A sum of squares for the Ising model in a tilted field on a hexagon

Each site has a spin ½ with Pauli matrices X, Y, Z, and a string is a product of these. Enclose the lowest eigenvalue E₀ of
  (a) H = −2Z₁Z₂ − 2Z₁Z₆ − 2Z₂Z₃ − 2Z₃Z₄ − 2Z₄Z₅ − 2Z₅Z₆ − X₁ − X₂ − X₃ − X₄ − X₅ − X₆ − 2Z₁ − 2Z₂ − 2Z₃ − 2Z₄ − 2Z₅ − 2Z₆
  (b) H = 3Z₁Z₂ + 3Z₁Z₆ + 3Z₂Z₃ + 3Z₃Z₄ + 3Z₄Z₅ + 3Z₅Z₆ − X₁ − X₂ − X₃ − X₄ − X₅ − X₆ − Z₁ − Z₂ − Z₃ − Z₄ − Z₅ − Z₆

Bounds are rounded outwards (lower ones down, upper ones up). Unless stated otherwise, percentages come from the rounded numbers as printed.

(a) Giving each term its own lowest eigenvalue, E₀ ≥ −30. The aim is to write the energy as a constant plus squares A†A, whose means cannot be negative. H is unchanged by the site permutations (1 2 3 4 5 6) and (1 3)(4 6). Average the ground state over the group that these generate, and write ≃ between operators that then have equal means. Then H ≃ −12Z₁Z₂ − 6X₁ − 12Z₁. In A†A, two strings with real coefficients leave a cross term only if they commute, and a relative factor i reverses that. Take
  A₁ = 6 − 6Z₁Z₂ + iY₂ + iY₁Z₂
    A₁†A₁ = 74 − 72Z₁Z₂ − 12Z₁X₂ − 12X₁
  A₂ = 5 − 5Z₅ + 2iY₅ − iZ₄Y₅
    A₂†A₂ = 55 − 50Z₅ − 20X₅ + 10Z₄X₅ − 4Z₄ ≃ 55 − 54Z₁ − 20X₁ + 10Z₁X₂
Let W = 5A₁†A₁ + 6A₂†A₂, and compare it with the energy term by term:
operator | coefficient in W | in 30H
Z₁Z₂ | 5·(−72) = −360 | −360
X₁ | 5·(−12) + 6·(−20) = −180 | −180
Z₁ | 6·(−54) = −324 | −360
Z₁X₂ | 5·(−12) + 6·10 = 0 | 0
1 | 5·74 + 6·55 = 700 | 0
So 30H ≃ W − 700 − 36Z₁. As ⟨W⟩ ≥ 0 and no string's mean exceeds 1 in size, E₀ ≥ (−700 − 36)/30 = −368/15 ≥ −24.5334.

For an upper bound, take these blocks side by side (unnormalized, with Z = 1 on ↑):
  7|↑↑↑⟩ + |↑↑↓⟩ + |↑↓↑⟩ + |↓↑↑⟩ on sites 1, 2 and 3, with ⟨X₁⟩ = ⟨X₂⟩ = ⟨X₃⟩ = 7/26, ⟨Z₁⟩ = ⟨Z₂⟩ = ⟨Z₃⟩ = 25/26, ⟨Z₁Z₂⟩ = ⟨Z₂Z₃⟩ = 12/13
  7|↑↑↑⟩ + |↑↑↓⟩ + |↑↓↑⟩ + |↓↑↑⟩ on sites 4, 5 and 6, with ⟨X₄⟩ = ⟨X₅⟩ = ⟨X₆⟩ = 7/26, ⟨Z₄⟩ = ⟨Z₅⟩ = ⟨Z₆⟩ = 25/26, ⟨Z₄Z₅⟩ = ⟨Z₅Z₆⟩ = 12/13
A term's mean is the product of its parts' means in the blocks. This gives ⟨H⟩ = −2·(12/13) − 2·(25/26)·(25/26) − 2·(12/13) − 2·(25/26)·(25/26) − 2·(12/13) − 2·(12/13) − 7/26 − 7/26 − 7/26 − 7/26 − 7/26 − 7/26 − 2·(25/26) − 2·(25/26) − 2·(25/26) − 2·(25/26) − 2·(25/26) − 2·(25/26) = −4096/169 ≤ −24.2366.

Hence −24.5334 ≤ E₀ ≤ −24.2366, a gap of 1.2% of the trial energy's depth below the spectrum's mean (at 0). Numerically (uncertified) E₀ ≈ −24.5000, so the upper bound has 89% of the slack. Of the unrounded lower bound's slack in the ground state, in shares rounded to add up, the squares in turn hold 16%, 34%, and the leftover terms 50%.

(b) Term by term, E₀ ≥ −30. Average as before. Then H ≃ 18Z₁Z₂ − 6X₁ − 6Z₁. Take
  A₁ = 6 + 6Z₃Z₄ − 2X₄ − Z₃ − Z₄ − iZ₁Y₂ + iY₂Z₃ + iZ₂Y₃ − iY₃Z₄ + iZ₄Y₅ − iY₅Z₆ − iZ₁Y₆ + iZ₅Y₆
    A₁†A₁ = 86 + 74Z₃Z₄ − 24X₄ − 24Z₃ − 24Z₄ + 12Z₂X₃Z₄ − 12X₃ + 4Z₃X₄ + 4Y₃Y₄ − 4Y₄Y₅ − 2Z₂X₃ + 2X₃Z₄ − 2Z₁Z₃ + 2Z₁Y₂Y₃Z₄ − 2Z₁Y₂Z₄Y₅ + 2Z₁Y₂Y₅Z₆ + 2Y₂Y₆ − 2Z₁Y₂Z₅Y₆ + 2X₂X₃ + 2Y₂Z₃Z₄Y₅ − 2Y₂Z₃Y₅Z₆ − 2Z₁Y₂Z₃Y₆ + 2Y₂Z₃Z₅Y₆ − 2Z₂Z₄ + 2Z₂Y₃Z₄Y₅ − 2Z₂Y₃Y₅Z₆ − 2Z₁Z₂Y₃Y₆ + 2Z₂Y₃Z₅Y₆ − 2Y₃Y₅ + 2Y₃Z₄Y₅Z₆ + 2Z₁Y₃Z₄Y₆ − 2Y₃Z₄Z₅Y₆ − 2Z₄Z₆ − 2Z₁Z₄Y₅Y₆ − 2X₅X₆ − 2Z₁Z₅ ≃ 86 + 74Z₁Z₂ − 36X₁ − 48Z₁ + 12Z₁X₂Z₃ + 4Z₁X₂ − 8Z₁Z₃
  A₂ = 12 + 10Z₁Z₂ + 3Z₁Z₆ − iY₂ − 3iY₁Z₂ − 2iY₂Z₃
    A₂†A₂ = 267 + 240Z₁Z₂ + 72Z₁Z₆ + 60Z₂Z₆ − 20Z₁X₂ − 60X₁ − 40Z₁X₂Z₃ − 18X₁Z₂Z₆ + 4Z₃ ≃ 267 + 312Z₁Z₂ + 60Z₁Z₃ − 20Z₁X₂ − 60X₁ − 58Z₁X₂Z₃ + 4Z₁
Let W = 5A₁†A₁ + A₂†A₂:
operator | in W | in 40H
Z₁Z₂ | 5·74 + 312 = 682 | 720
X₁ | 5·(−36) − 60 = −240 | −240
Z₁ | 5·(−48) + 4 = −236 | −240
Z₁X₂Z₃ | 5·12 − 58 = 2 | 0
Z₁X₂ | 5·4 − 20 = 0 | 0
Z₁Z₃ | 5·(−8) + 60 = 20 | 0
1 | 5·86 + 267 = 697 | 0
So 40H ≃ W − 697 + 38Z₁Z₂ − 4Z₁ − 2Z₁X₂Z₃ − 20Z₁Z₃. Thus E₀ ≥ (−697 − 38 − 4 − 2 − 20)/40 = −19.025.

For an upper bound, take these blocks side by side:
  |↑↑↑⟩ + 7|↑↓↑⟩ + |↑↓↓⟩ + |↓↓↑⟩ on sites 1, 2 and 3, with ⟨X₁⟩ = ⟨X₂⟩ = ⟨X₃⟩ = 7/26, ⟨Z₁⟩ = ⟨Z₃⟩ = 25/26, ⟨Z₂⟩ = −25/26, ⟨Z₁Z₂⟩ = ⟨Z₂Z₃⟩ = −12/13
  |↑↑↓⟩ + |↓↑↑⟩ + 7|↓↑↓⟩ + |↓↓↓⟩ on sites 4, 5 and 6, with ⟨X₄⟩ = ⟨X₅⟩ = ⟨X₆⟩ = 7/26, ⟨Z₄⟩ = ⟨Z₆⟩ = −25/26, ⟨Z₅⟩ = 25/26, ⟨Z₄Z₅⟩ = ⟨Z₅Z₆⟩ = −12/13
This gives ⟨H⟩ = 3·(−12/13) + 3·(25/26)·(−25/26) + 3·(−12/13) + 3·(25/26)·(−25/26) + 3·(−12/13) + 3·(−12/13) − 7/26 − 7/26 − 7/26 − 7/26 − 7/26 − 7/26 − 25/26 + 25/26 − 25/26 + 25/26 − 25/26 + 25/26 = −6165/338 ≤ −18.2396.

Hence −19.025 ≤ E₀ ≤ −18.2396, a gap of 4.3% of the trial energy's depth below the spectrum's mean (at 0). Numerically E₀ ≈ −18.5188, so the lower bound has 64% of the slack. The squares hold 52%, 11%, and the leftover terms 37%.